# Finding the square that refutes an approximate density matrix: one C–O π bond and one lone pair of FeF(CO)₄⁺ with its C9–O10 bond stretched to 1.30 Å

FeF(CO)₄⁺, trigonal bipyramidal at the metal, with its C9–O10 bond stretched from 1.15 to 1.30 Å. We keep 4 electrons in 3 localized RHF/6-31G orbitals, and freeze the other 86. Filled in the mean field: 1 = sp(O10), 2 = π(C9–O10). Empty: 3 = π*(C9–O10).

H = Σ h_pq E_pq + ½ Σ (pq|rs) (E_pq E_rs − δ_qr E_ps), where E_pq = a†_p↑ a_q↑ + a†_p↓ a_q↓. It is defined by these rounded integrals, in millihartree, with h_pq = h_qp and (pq|rs) = (qp|rs) = (rs|pq). Any others are zero.
h11 = −3210, h22 = −2511, h33 = −1880, h23 = 487
(11|11) = 894, (11|22) = 606, (11|33) = 467, (22|22) = 582, (22|33) = 508, (33|33) = 550
(12|12) = 81, (13|13) = 49, (23|23) = 163
(11|23) = −218, (22|23) = −111, (33|23) = 15
(12|13) = −61

Proved bounds are rounded outwards. Means, estimates and other approximate numbers below are rounded one at a time, so a list of them can miss its exact total in the last digit, and one that shows as zero may just be small.

Several common approximations to the lowest energy E of 4 electrons aren't the energy of any state, so they can fall below E. When one does, its one- and two-electron density matrices must give a negative mean to some operator that is really nonnegative. The aim is to find a simple one, a square |A|² = A†A, since the same squares are what a rigorous lower bound would need.

## A trial state

H is small enough to diagonalize numerically, so we use the ground state and its energy to choose a short trial state, allowing up to six configurations and 20 determinants in all. For an upper bound, mix these configurations, where |2↑↓⟩ means a†_1↑ a†_1↓ a†_2↑ a†_3↓ acting on the vacuum, and so on:
φ1 = |220⟩
φ2 = |202⟩
φ3 = |2↑↓⟩ − |2↓↑⟩
φ4 = |022⟩
The determinant |220⟩ has the energy −2·3210 − 2·2511 + 894 + 582 + 4·606 − 2·81 = −7704. By the Slater–Condon rules, the lower triangle of ⟨φi|H + 7704|φj⟩ is
φ1: 0
φ2: 163, 738
φ3: 2, 254, 948
φ4: 49, 81, 122, 1760
Take ψ = 50 φ1 − 11 φ2 + 3 φ3 − φ4. Then ⟨ψ|H + 7704|ψ⟩ = −99724 and ⟨ψ|ψ⟩ = 2640, so E ≤ −7704 − 99724/2640 ≤ −7741.7.

## Three approximations

For each excited configuration φk, let v be its matrix element with φ1, d its diagonal element in the matrix above, and s = ⟨φk|φk⟩. Second-order (Epstein–Nesbet) perturbation theory gives it the amplitude −v/d and lowers the energy by v²/d. Treating the excitations as independent solves each 2 × 2 problem with φ1 exactly, which lowers the energy by √((d/2s)² + v²/s) − d/2s. The coupled electron pair approximation CEPA(0) keeps the couplings between the excitations, and solves Σ_l K_kl t_l = −v_k, with K the excited configurations' block of the matrix above. Each excitation then lowers the energy by −v t. We confine all three methods to these configurations, which we picked from the single and double excitations of φ1 in the ground state.

| configuration | v | d | s | second order | independent | CEPA(0) t | −v t |
| --- | --- | --- | --- | --- | --- | --- | --- |
| φ2 | 163 | 738 | 1 | 36.0 | 34.4 | −0.241 | 39.3 |
| φ3 | 2 | 948 | 2 | 0.0 | 0.0 | 0.065 | −0.1 |
| φ4 | 49 | 1760 | 1 | 1.4 | 1.4 | −0.021 | 1.0 |

The energies are about −7741.4 from second-order perturbation theory, −7739.8 from independent excitations and −7744.2 from CEPA(0). Diagonalizing gives E ≈ −7741.8 (computed, not proved), so one of them is too low. Consider CEPA(0).

## Its density matrices

The linear equations make ⟨u|H − E₁|u⟩ stationary, for u = φ1 + Σ t φ and E₁ the energy of φ1, and its value is then Σ v t. So the method's energy is Σ w ⟨u|H|u⟩ for these unnormalized vectors u and weights w, with the amplitudes rounded:
u1 = φ1 − 0.241 φ2 + 0.065 φ3 − 0.021 φ4, with w = 1
u2 = φ1, with w = −0.066972
The last weight makes Σ w ⟨u|u⟩ = 1. With these rounded amplitudes, taking the means of all one- and two-electron operators by the same rule gives the energy −7744.2 and the occupations (1.999, 1.875, 0.125), after rounding. Only φ1 has a negative weight. So a square can be negative only if it is smaller on u1 than on φ1, for their lengths.

## The search

Let P_pp = a_p↓ a_p↑ and P_pq = a_q↓ a_p↑ + a_p↓ a_q↑ remove singlet pairs, let R_pq = (√2 a_q↑ a_p↑, a_q↓ a_p↑ + a_q↑ a_p↓, √2 a_q↓ a_p↓) remove a triplet pair, and let S_pq = ½ a_p† σ a_q, with σ the Pauli matrices. Write P12 for P_pq with p = 1 and q = 2, and so on, and sum a vector's square over its components. Squares of the P and R make up the D condition, those of their adjoints the Q condition, and those of the E and S the G condition. In each of the six types P, R, P†, R†, E and S, start from an operator A that annihilates φ1, and an operator B that takes φ1, or another configuration, to the same place as A takes an excited configuration. The mean of |A + cB|² is least at c = −⟨A†B⟩/⟨B†B⟩, where it is ⟨A†A⟩ − ⟨A†B⟩²/⟨B†B⟩. To find such pairs, compute these means for every A that annihilates φ1 and every B of its type that doesn't, apart from the E_pp and S_pp.

Of the 14 pairs with |⟨A†B⟩| > 0.02 and ⟨B†B⟩ > 0.1, the table has the eight with the largest ⟨A†B⟩²/⟨B†B⟩, taking at most two of each type.

| A | B | ⟨A†A⟩ | ⟨A†B⟩ | ⟨B†B⟩ | least mean |
| --- | --- | --- | --- | --- | --- |
| P23 | P22 | 0.0178 | 0.1300 | 0.9335 | −0.0003 |
| P33 | P22 | 0.0585 | −0.2410 | 0.9335 | −0.0037 |
| R13 | R12 | 0.37384 | 0.29601 | 5.62352 | 0.3583 |
| P22† | P33† | 0.0581 | −0.2410 | 0.9330 | −0.0042 |
| P23† | P33† | 0.0169 | −0.1300 | 0.9330 | −0.0012 |
| E21 | E31 | 0.1246 | −0.0987 | 1.8745 | 0.1194 |
| E23 | E32 | 0.1331 | −0.4820 | 1.8830 | 0.0097 |
| S23 | S32 | 0.0871 | 0.3615 | 1.3995 | −0.0063 |

An operator can take part in several excitations, and then it needs a partner for each. So in each type, take up to ten operators from the leading pairs, and try every set of two to four of them that has an A and a B and is connected by means above 0.02 in size. The best set is the one whose matrix of means ⟨X†Y⟩ has the lowest eigenvalue, after a penalty for each extra operator. Of the 24 sets tried, the best in each type has only two operators.

## A negative square

Among the best sets of each type, the most negative eigenvalue is about −0.0059, and comes from moving an electron with a spin matrix. Rounding its eigenvector gives the square
|S23 − 0.26 S32|²
Its matrix elements ⟨u|·|u⟩ in u1 and u2 are about 0.00054 and 0.10140. With their weights these add up to about −0.00625, and exact arithmetic confirms that the sum is negative. In ψ, which is a real state, the same square has the mean 0.00227.

## Result

So it is proved that no state, pure or mixed, has these density matrices: they break the G condition. The lowest eigenvalues of the whole D, Q and G matrices, in these operators, are about −0.0047, −0.0050 and −0.0089. Imposing all three conditions and minimizing gives a lower bound of about −7741.8 (computed, not proved), which rules out the approximate energy too, by 2.4.

# The same method for one C–O π bond and one lone pair of FeF(CO)₄⁺ with its C9–O10 bond stretched to 1.80 Å

FeF(CO)₄⁺, trigonal bipyramidal at the metal, with its C9–O10 bond stretched from 1.15 to 1.80 Å. We keep 4 electrons in 3 localized RHF/6-31G orbitals, and freeze the other 86. Filled in the mean field: 1 = s(O10), 2 = π(C9–O10). Empty: 3 = π*(C9–O10).

H = Σ h_pq E_pq + ½ Σ (pq|rs) (E_pq E_rs − δ_qr E_ps), where E_pq = a†_p↑ a_q↑ + a†_p↓ a_q↓. It is defined by these rounded integrals, in millihartree, with h_pq = h_qp and (pq|rs) = (qp|rs) = (rs|pq). Any others are zero.
h11 = −3139, h22 = −2026, h33 = −1932, h23 = 482
(11|11) = 831, (11|22) = 503, (11|33) = 507, (22|22) = 452, (22|33) = 471, (33|33) = 503
(12|12) = 73, (13|13) = 75, (23|23) = 201
(11|23) = −249, (22|23) = −58, (33|23) = −34
(12|13) = −74

Several common approximations to the lowest energy E of 4 electrons aren't the energy of any state, so they can fall below E.

## A trial state

H is small enough to diagonalize numerically, so we use the ground state and its energy to choose a short trial state, allowing up to six configurations and 20 determinants in all. For an upper bound, mix these configurations, where |2↑↓⟩ means a†_1↑ a†_1↓ a†_2↑ a†_3↓ acting on the vacuum, and so on:
φ1 = |220⟩
φ2 = |202⟩
φ3 = |2↑↓⟩ − |2↓↑⟩
φ4 = |022⟩
The determinant |220⟩ has the energy −2·3139 − 2·2026 + 831 + 452 + 4·503 − 2·73 = −7181. By the Slater–Condon rules, the lower triangle of ⟨φi|H + 7181|φj⟩ is
φ1: 0
φ2: 201, 251
φ3: 0, 48, 640
φ4: 75, 73, 148, 1702
Take ψ = 50 φ1 − 28 φ2 + 2 φ3 − φ4. Then ⟨ψ|H + 7181|ψ⟩ = −371134 and ⟨ψ|ψ⟩ = 3293, so E ≤ −7181 − 371134/3293 ≤ −7293.7.

## Three approximations

| configuration | v | d | s | second order | independent | CEPA(0) t | −v t |
| --- | --- | --- | --- | --- | --- | --- | --- |
| φ2 | 201 | 251 | 1 | 161.0 | 111.5 | −0.809 | 162.6 |
| φ3 | 0 | 640 | 2 | 0.0 | 0.0 | 0.064 | 0.0 |
| φ4 | 75 | 1702 | 1 | 3.3 | 3.3 | −0.015 | 1.1 |

The energies are about −7345.3 from second-order perturbation theory, −7295.8 from independent excitations and −7344.7 from CEPA(0). Diagonalizing gives E ≈ −7293.7 (computed, not proved), so all three are too low. Consider second-order perturbation theory.

## Its density matrices

For u = φ1 + t φk, and E₁ the energy of φ1, ⟨u|H − E₁|u⟩ is 2tv + t²d, which is −v²/d at t = −v/d. So the method's energy is Σ w ⟨u|H|u⟩ for these unnormalized vectors u and weights w, with the amplitudes rounded:
u1 = φ1 − 0.801 φ2, with w = 1
u2 = φ1 − 0.044 φ4, with w = 1
u3 = φ1, with w = −1.643537
With these rounded amplitudes, taking the means of all one- and two-electron operators by the same rule gives the energy −7345.3 and the occupations (1.996, 0.717, 1.287), after rounding. Only φ1 has a negative weight. So a square can be negative only if it is smaller on the other vectors, taken together, than on φ1, for their lengths.

## The search

The table has all eight pairs with |⟨A†B⟩| > 0.02 and ⟨B†B⟩ > 0.1.

| A | B | ⟨A†A⟩ | ⟨A†B⟩ | ⟨B†B⟩ | least mean |
| --- | --- | --- | --- | --- | --- |
| P33 | P11 | 0.6435 | −0.0440 | 0.9981 | 0.6416 |
| P33 | P22 | 0.64354 | −0.80100 | 0.35840 | −1.1466 |
| P11† | P33† | 0.0019 | −0.0440 | 0.3565 | −0.0035 |
| P22† | P33† | 0.64160 | −0.80100 | 0.35646 | −1.1583 |
| E13 | E31 | 0.0039 | −0.0880 | 0.7129 | −0.0070 |
| E23 | E32 | 1.28320 | −1.60200 | 0.71293 | −2.3166 |
| S13 | S31 | 0.0029 | 0.0660 | 0.5347 | −0.0052 |
| S23 | S32 | 0.96240 | 1.20150 | 0.53469 | −1.7375 |

Of the ten sets tried, the best in each type has only two operators.

## A negative square

Among the best sets of each type, the most negative eigenvalue is about −0.6291, and comes from moving an electron. Rounding its eigenvector gives the square
|0.84 E23 + E32|²
Its matrix elements ⟨u|·|u⟩ in u1, u2 and u3 are about 0.214067, 2.000000 and 2.000000. With their weights these add up to about −1.07301, and exact arithmetic confirms that the sum is negative. In ψ, which is a real state, the same square has the mean 0.43415.

## Result

So it is proved that no state, pure or mixed, has these density matrices: they break the G condition. The lowest eigenvalues of the whole D, Q and G matrices, in these operators, are about −0.3132, −0.3181 and −0.6291. Imposing all three conditions and minimizing gives a lower bound of about −7293.7 (computed, not proved), which rules out the approximate energy too, by 51.6.

# The same method for one C–C π bond and two C–H σ bonds of the molecule C=C1N=N1

The molecule C₂H₂N₂ (SMILES C=C1N=N1, with its heavy atoms numbered from the left). Bond lengths in Å: C1–C2 1.30; C1–H5, C1–H6 1.08. We keep 6 electrons in 6 localized RHF/6-31G orbitals, and freeze the other 22. Filled in the mean field: 1 = σ(C1–H5), 2 = σ(C1–H6), 3 = π(C1–C2). Empty: 4 = π*(C1–C2), 5 = σ*(C1–H5), 6 = σ*(C1–H6). Only the repulsion integrals that round to at least 30 millihartree in size are kept, and the mean field of the others is included in h.

H = Σ h_pq E_pq + ½ Σ (pq|rs) (E_pq E_rs − δ_qr E_ps), where E_pq = a†_p↑ a_q↑ + a†_p↓ a_q↓. It is defined by these rounded integrals, in units of 10 millihartree, with h_pq = h_qp and (pq|rs) = (qp|rs) = (rs|pq). Any others are zero.
h11 = −298, h22 = −298, h33 = −245, h44 = −208, h55 = −207, h66 = −207, h12 = −10, h15 = −35, h16 = −6, h25 = −6, h26 = −35, h34 = −43, h56 = −6
(11|11) = 69, (11|22) = 41, (11|33) = 39, (11|44) = 38, (11|55) = 64, (11|66) = 41, (22|22) = 69, (22|33) = 39, (22|44) = 38, (22|55) = 41, (22|66) = 64, (33|33) = 47, (33|44) = 46, (33|55) = 38, (33|66) = 38, (44|44) = 49, (44|55) = 38, (44|66) = 38, (55|55) = 65, (55|66) = 41, (66|66) = 65
(15|15) = 16, (26|26) = 16, (34|34) = 14
(11|25) = 3, (11|26) = 10, (11|34) = 11, (22|15) = 10, (22|16) = 3, (22|34) = 11, (33|15) = 8, (33|26) = 8, (44|15) = 8, (44|26) = 8, (55|26) = 10, (55|34) = 10, (66|15) = 10, (66|34) = 10
(15|26) = 4, (15|34) = 4, (26|34) = 4

Several common approximations to the lowest energy E of 6 electrons aren't the energy of any state, so they can fall below E.

## A trial state

H is small enough to diagonalize numerically, so we use the ground state and its energy to choose a short trial state, allowing up to six configurations and 20 determinants in all. For an upper bound, mix these configurations, where |↑2↑↓↓0⟩ means a†_1↑ a†_2↑ a†_2↓ a†_3↑ a†_4↓ a†_5↓ acting on the vacuum, and so on:
φ1 = |222000⟩
φ2 = |202002⟩ + |022020⟩
φ3 = |220200⟩
φ4 = |2↑↑↓0↓⟩ − |2↑↓↑0↓⟩ − |2↓↑↓0↑⟩ + |2↓↓↑0↑⟩ + |↑2↑↓↓0⟩ − |↑2↓↑↓0⟩ − |↓2↑↓↑0⟩ + |↓2↓↑↑0⟩
φ5 = |↑↑20↓↓⟩ − |↑↓20↓↑⟩ − |↓↑20↑↓⟩ + |↓↓20↑↑⟩
φ6 = |2↑200↓⟩ − |2↓200↑⟩ + |↑220↓0⟩ − |↓220↑0⟩
The determinant |222000⟩ has the energy −2·298 − 2·298 − 2·245 + 69 + 69 + 47 + 4·41 + 4·39 + 4·39 = −1021. By the Slater–Condon rules, the lower triangle of ⟨φi|H + 1021|φj⟩ is
φ1: 0
φ2: 32, 348
φ3: 14, 0, 68
φ4: 32, 32, 32, 1240
φ5: −16, −32, 0, −64, 800
φ6: 4, 4, 0, 0, −8, 432
Take ψ = 200 φ1 − 17 φ2 − 36 φ3 − 3 φ4 + 3 φ5 − 2 φ6. Then ⟨ψ|H + 1021|ψ⟩ = −256252 and ⟨ψ|ψ⟩ = 41998, so E ≤ −1021 − 256252/41998 ≤ −1027.10.

## Three approximations

| configuration | v | d | s | second order | independent | CEPA(0) t | −v t |
| --- | --- | --- | --- | --- | --- | --- | --- |
| φ2 | 32 | 348 | 2 | 2.943 | 2.894 | −0.08886 | 2.844 |
| φ3 | 14 | 68 | 1 | 2.882 | 2.770 | −0.1976 | 2.766 |
| φ4 | 32 | 1240 | 8 | 0.826 | 0.821 | −0.017643 | 0.565 |
| φ5 | −16 | 800 | 4 | 0.320 | 0.319 | 0.01495 | 0.239 |
| φ6 | 4 | 432 | 4 | 0.037 | 0.037 | −0.0082 | 0.033 |

The energies are about −1028.01 from second-order perturbation theory, −1027.84 from independent excitations and −1027.45 from CEPA(0). Diagonalizing gives E ≈ −1027.35 (computed, not proved), so all three are too low. Consider CEPA(0).

## Its density matrices

The linear equations make ⟨u|H − E₁|u⟩ stationary, for u = φ1 + Σ t φ and E₁ the energy of φ1, and its value is then Σ v t. So the method's energy is Σ w ⟨u|H|u⟩ for these unnormalized vectors u and weights w, with the amplitudes rounded:
u1 = φ1 − 0.089 φ2 − 0.198 φ3 − 0.018 φ4 + 0.015 φ5 − 0.008 φ6, with w = 1
u2 = φ1, with w = −0.058794
With these rounded amplitudes, taking the means of all one- and two-electron operators by the same rule gives the energy −1027.45 and the occupations (1.982, 1.982, 1.919, 0.081, 0.018, 0.018), after rounding. Only φ1 has a negative weight. So a square can be negative only if it is smaller on u1 than on φ1, for their lengths.

## The search

Of the 50 pairs with |⟨A†B⟩| > 0.02 and ⟨B†B⟩ > 0.1, the table has the eight with the largest ⟨A†B⟩²/⟨B†B⟩, taking at most two of each type.

| A | B | ⟨A†A⟩ | ⟨A†B⟩ | ⟨B†B⟩ | least mean |
| --- | --- | --- | --- | --- | --- |
| P44 | P33 | 0.0392 | −0.1980 | 0.9582 | −0.0017 |
| P55 | P11 | 0.0079 | −0.0890 | 0.9898 | −0.0001 |
| P11† | P55† | 0.0079 | −0.0890 | 0.9898 | −0.0001 |
| P33† | P44† | 0.0392 | −0.1980 | 0.9582 | −0.0017 |
| E15 | E51 | 0.0205 | −0.1780 | 1.9842 | 0.0045 |
| E34 | E43 | 0.0836 | −0.3960 | 1.9216 | 0.0020 |
| S15 | S51 | 0.0119 | 0.1335 | 1.4846 | −0.0001 |
| S34 | S43 | 0.0588 | 0.2970 | 1.4373 | −0.0026 |

Of the 85 sets tried, here is the best in each type, unless it has only two operators, with the lower triangle of its matrix of means.

For moving an electron:
E34: 0.0836
E43: −0.3960, 1.9216
E51: −0.0720, 0.0228, 1.9842
E62: −0.0720, 0.0228, 0.0135, 1.9842
Before rounding, its lowest eigenvalue is about −0.0024.

## A negative square

Among the best sets of each type, the most negative eigenvalue is about −0.0025, and comes from moving an electron with a spin matrix. Rounding its eigenvector gives the square
|S34 − 0.21 S43|²
Its matrix elements ⟨u|·|u⟩ in u1 and u2 are about 0.00134 and 0.06615. With their weights these add up to about −0.00255, and exact arithmetic confirms that the sum is negative. In ψ, which is a real state, the same square has the mean 0.00228.

## Result

So it is proved that no state, pure or mixed, has these density matrices: they break the G condition. The lowest eigenvalues of the whole D, Q and G matrices, in these operators, are about −0.0016, −0.0016 and −0.0025. Imposing all three conditions and minimizing gives a lower bound of about −1027.40 (computed, not proved), which rules out the approximate energy too, by 0.05.

# The same method for 7 electrons in 6 orbitals of SiN at 1.85 Å

SiN, with its nuclei 1.85 Å apart along z. We keep 7 electrons in 6 localized ROHF/cc-pVDZ orbitals of the doublet, and freeze the other 14. Filled in the mean field: 1 = s(Si), 2 = πx(Si–N), 3 = πy(Si–N). Half filled: 4 = σ(Si–N). Empty: 5 = πx*(Si–N), 6 = πy*(Si–N). Only the repulsion integrals that round to at least 20 millihartree in size are kept, and the mean field of the others is included in h.

H = Σ h_pq E_pq + ½ Σ (pq|rs) (E_pq E_rs − δ_qr E_ps), where E_pq = a†_p↑ a_q↑ + a†_p↓ a_q↓. It is defined by these rounded integrals, in units of 10 millihartree, with h_pq = h_qp and (pq|rs) = (qp|rs) = (rs|pq). Any others are zero.
h11 = −229, h22 = −266, h33 = −266, h44 = −283, h55 = −219, h66 = −219, h14 = −28, h25 = 38, h36 = 38
(11|11) = 43, (11|22) = 27, (11|33) = 27, (11|44) = 27, (11|55) = 34, (11|66) = 34, (22|22) = 48, (22|33) = 43, (22|44) = 47, (22|55) = 36, (22|66) = 34, (33|33) = 48, (33|44) = 47, (33|55) = 34, (33|66) = 36, (44|44) = 58, (44|55) = 35, (44|66) = 35, (55|55) = 36, (55|66) = 33, (66|66) = 36
(12|12) = 2, (13|13) = 2, (14|14) = 3, (15|15) = 6, (16|16) = 6, (23|23) = 2, (24|24) = 2, (25|25) = 11, (34|34) = 2, (36|36) = 11, (45|45) = 2, (46|46) = 2, (56|56) = 2
(11|14) = −3, (11|25) = 5, (11|36) = 5, (22|14) = 6, (22|25) = −12, (22|36) = −10, (33|14) = 6, (33|25) = −10, (33|36) = −12, (44|14) = 7, (44|25) = −13, (44|36) = −13, (55|25) = −2, (55|36) = −2, (66|25) = −2, (66|36) = −2
(12|15) = 3, (13|16) = 3, (14|25) = −4, (14|36) = −4, (25|36) = 9

Several common approximations to the lowest energy E of 7 electrons aren't the energy of any state, so they can fall below E.

## A trial state

H is small enough to diagonalize numerically, so we use the ground state and its energy to choose a short trial state, allowing up to six configurations and 20 determinants in all. For an upper bound, mix these configurations, where |2↑2↑↓0⟩ means a†_1↑ a†_1↓ a†_2↑ a†_3↑ a†_3↓ a†_4↑ a†_5↓ acting on the vacuum, and so on:
φ1 = |222↑00⟩
φ2 = |2↑↑↑↓↓⟩ − |2↑↓↑↓↑⟩ − |2↓↑↑↑↓⟩ + |2↓↓↑↑↑⟩
φ3 = |220↑02⟩ + |202↑20⟩
φ4 = |022↑20⟩ + |022↑02⟩
φ5 = |22↑↑0↓⟩ − |22↓↑0↑⟩ + |2↑2↑↓0⟩ − |2↓2↑↑0⟩
φ6 = |↑2↑20↓⟩ − 2|↑2↓20↑⟩ + |↓2↑20↑⟩ + |↑↑22↓0⟩ − 2|↑↓22↑0⟩ + |↓↑22↑0⟩
The determinant |222↑00⟩ has the energy −2·229 − 2·266 − 2·266 − 283 + 43 + 48 + 48 + 4·27 + 4·27 + 2·27 + 4·43 + 2·47 + 2·47 − 2·2 − 2·2 − 3 − 2·2 − 2 − 2 = −1055. By the Slater–Condon rules, the lower triangle of ⟨φi|H + 1055|φj⟩ is
φ1: 0
φ2: −36, 248
φ3: 22, −72, 92
φ4: 12, 0, 4, 164
φ5: 0, 64, −40, 12, 184
φ6: 24, −48, 24, 0, −36, 708
Take ψ = 50 φ1 + 5 φ2 − 8 φ3 − 3 φ4 − 3 φ5 − φ6. Then ⟨ψ|H + 1055|ψ⟩ = −22696 and ⟨ψ|ψ⟩ = 2794, so E ≤ −1055 − 22696/2794 ≤ −1063.12.

## Three approximations

| configuration | v | d | s | second order | independent | CEPA(0) t | −v t |
| --- | --- | --- | --- | --- | --- | --- | --- |
| φ2 | −36 | 248 | 4 | 5.226 | 4.847 | 0.1085 | 3.906 |
| φ3 | 22 | 92 | 2 | 5.261 | 4.767 | −0.1787 | 3.931 |
| φ4 | 12 | 164 | 2 | 0.878 | 0.869 | −0.0632 | 0.758 |
| φ5 | 0 | 184 | 4 | 0.000 | 0.000 | −0.077 | 0.000 |
| φ6 | 24 | 708 | 12 | 0.814 | 0.803 | −0.0244 | 0.586 |

The energies are about −1067.18 from second-order perturbation theory, −1066.29 from independent excitations and −1064.18 from CEPA(0). Diagonalizing gives E ≈ −1064.87 (computed, not proved), so two of them are too low. Consider second-order perturbation theory.

## Its density matrices

For u = φ1 + t φk, and E₁ the energy of φ1, ⟨u|H − E₁|u⟩ is 2tv + t²d, which is −v²/d at t = −v/d. So the method's energy is Σ w ⟨u|H|u⟩ for these unnormalized vectors u and weights w, with the amplitudes rounded:
u1 = φ1 + 0.145 φ2, with w = 1
u2 = φ1 − 0.239 φ3, with w = 1
u3 = φ1 − 0.073 φ4, with w = 1
u4 = φ1 − 0.034 φ6, with w = 1
u5 = φ1, with w = −3.222872
With these rounded amplitudes, taking the means of all one- and two-electron operators by the same rule gives the energy −1067.18 and the occupations (1.965, 1.795, 1.795, 1.014, 0.216, 0.216), after rounding. Only φ1 has a negative weight. So a square can be negative only if it is smaller on the other vectors, taken together, than on φ1, for their lengths.

## The search

Of the 46 pairs with |⟨A†B⟩| > 0.02 and ⟨B†B⟩ > 0.1, the table has the eight with the largest ⟨A†B⟩²/⟨B†B⟩, taking at most two of each type.

| A | B | ⟨A†A⟩ | ⟨A†B⟩ | ⟨B†B⟩ | least mean |
| --- | --- | --- | --- | --- | --- |
| R56 | R23 | 0.1261 | −0.8700 | 4.8945 | −0.0285 |
| P22† | P55† | 0.0571 | −0.2390 | 0.8465 | −0.0104 |
| P33† | P66† | 0.0571 | −0.2390 | 0.8465 | −0.0104 |
| R23† | R56† | 0.12615 | −0.87000 | 4.83053 | −0.0305 |
| E25 | E63 | 0.2928 | −0.5800 | 1.8716 | 0.1131 |
| E36 | E52 | 0.2928 | −0.5800 | 1.8716 | 0.1131 |
| S25 | S52 | 0.08655 | 0.35850 | 1.27064 | −0.0146 |
| S36 | S63 | 0.08655 | 0.35850 | 1.27064 | −0.0146 |

Of the 33 sets tried, here is the best in each type, unless it has only two operators, with the lower triangle of its matrix of means.

For moving an electron:
E25: 0.2928
E36: 0.0104, 0.2928
E52: −0.4780, −0.5800, 1.8716
E63: −0.5800, −0.4780, 0.0104, 1.8716
Before rounding, its lowest eigenvalue is about −0.2274.

## A negative square

Among the best sets of each type, the most negative eigenvalue is about −0.2274, and comes from moving an electron. Rounding its eigenvector gives the square
|E25 + E36 + 0.5 E52 + 0.5 E63|²
Its matrix elements ⟨u|·|u⟩ in u1, u2, u3, u4 and u5 are about 0.260500, 0.329605, 1.005329, 1.058956 and 1.000000. With their weights these add up to about −0.56848, and exact arithmetic confirms that the sum is negative. In ψ, which is a real state, the same square has the mean 0.27845.

## Result

So it is proved that no state, pure or mixed, has these density matrices: they break the G condition. The lowest eigenvalues of the whole D, Q and G matrices, in these operators, are about −0.0276, −0.0325 and −0.2560. Imposing all three conditions and minimizing gives a lower bound of about −1067.47 (computed, not proved), which is 0.29 below the approximate energy. So these squares rule out the method's density matrices, but this bound doesn't rule out its energy.